Nucleation of superconductivity in a film in a reversing magnetic field

The linearized Ginzburg–Landau operator H = −∂²/∂x² + (−i∂/∂y − A(x))² acts in the continuum strip, with ∂ψ/∂x = 0 at x = 0 and ∂ψ/∂x = 0 at x = 2.5. The field B = A′ is 1 for 0 < x < 1 and −2 for 1 < x < 2.5, and A(0) = 0. Enclose E, the bottom of the spectrum.

Bounds are rounded outwards (lower ones down, upper ones up), and the least values of G and the parabolas' minima are rounded down. Gaps come from the printed numbers.

Here A = x and −2x + 3 in turn. For ψ = e^(iky)f(x), the potential for f is (A − k)², with lowest level E(k).

From above, take f = 15 − 2x − x² on 0 < x < 2.5.
x | ∫f² | ∫f′² | ∫Af² | ∫A²f²
0 to 1 | 2813/15 | 28/3 | 2609/30 | 5839/105
1 to 2.5 | 17703/160 | 93/2 | −333/64 | 70407/1120
The best k is ⟨A⟩ ≈ 0.2742, with energy 0.1872 + 0.3973 − 0.0752, so E ≤ 0.510.

At k = 0.3, for any continuous F, expanding ∫(f′ + Ff)² ≥ 0 bounds E(k) by the least of G = F′ − F² + (A − 0.3)².
x | F | G | least
0 to 0.25 | 0.32x | 0.41 − 0.6x + 0.8976x² | 0.316
0.25 to 0.5 | −0.01 + 0.36x | 0.4499 − 0.5928x + 0.8704x² | 0.348
0.5 to 0.75 | 0.01 + 0.32x | 0.4099 − 0.6064x + 0.8976x² | 0.331
0.75 to 1 | 0.1 + 0.2x | 0.28 − 0.64x + 0.96x² | 0.340
1 to 1.25 | −0.14 + 0.44x | 7.7104 − 10.6768x + 3.8064x² | 0.311
1.25 to 1.5 | −0.29 + 0.56x | 7.7659 − 10.4752x + 3.6864x² | 0.324
1.5 to 1.75 | −0.29 + 0.56x | 7.7659 − 10.4752x + 3.6864x² | 0.347
1.75 to 2 | 0.41 + 0.16x | 7.2819 − 10.9312x + 3.9744x² | 0.323
2 to 2.25 | 2.41 − 0.84x | 0.6419 − 6.7512x + 3.2944x² | 0.317
2.25 to 2.5 | 6.46 − 2.64x | −37.0816 + 23.3088x − 2.9696x² | 0.329
The boundary terms have the right sign, as F(0) = 0 ≥ 0 and F(2.5) = −0.14 ≤ 0, so E(0.3) ≥ 0.311, against an uncertified estimate of 0.474.

A ranges from −2 to 1, and beyond those k the potential only rises. In between, E(k) − k² is a minimum of functions linear in k, so it's concave and lies above its chords. Fine step potentials bound E(k) at each node:
k | E(k) ≥ | parabola below E back to the last node (rounded) | its minimum
−2 | 1.986 | – | –
−0.3 | 0.724 | k² + 1.5576k + 1.1013 | 0.494 at −0.78
0.2 | 0.486 | k² − 0.3760k + 0.5212 | 0.485 at 0.19
0.3 | 0.473 | k² − 0.6300k + 0.5720 | 0.473 at 0.3
0.4 | 0.475 | k² − 0.6800k + 0.5870 | 0.471 at 0.34
1 | 0.845 | k² − 0.7833k + 0.6283 | 0.475 at 0.4
The weakest stretch, 0.3 to 0.4, gives E ≥ 0.471.

Finite elements at k = 0.337 give E ≤ 0.47251. Adding nodes where the bound is weakest, with each E(k) bounded to five places:
nodes | weakest k | lower | gap/max abs(B) | seconds
2 | −0.31 | −0.9 | 0.69 | 0.06
4 | 0.21 | 0.4652 | 0.0037 | 0.1
7 | 0.33 | 0.47239 | 6.0e-5 | 0.2
With 7 nodes, the parabolas stay above the unrounded upper bound outside [0.3, 0.4], so any minimizing k lies there.

At k = 0.337, ⟨x⟩ ≈ 0.78, ⟨(A − k)²⟩ ≈ 0.254 and E″ ≈ 1.6, and the regions hold 0.6805 and 0.3195 of the state (uncertified).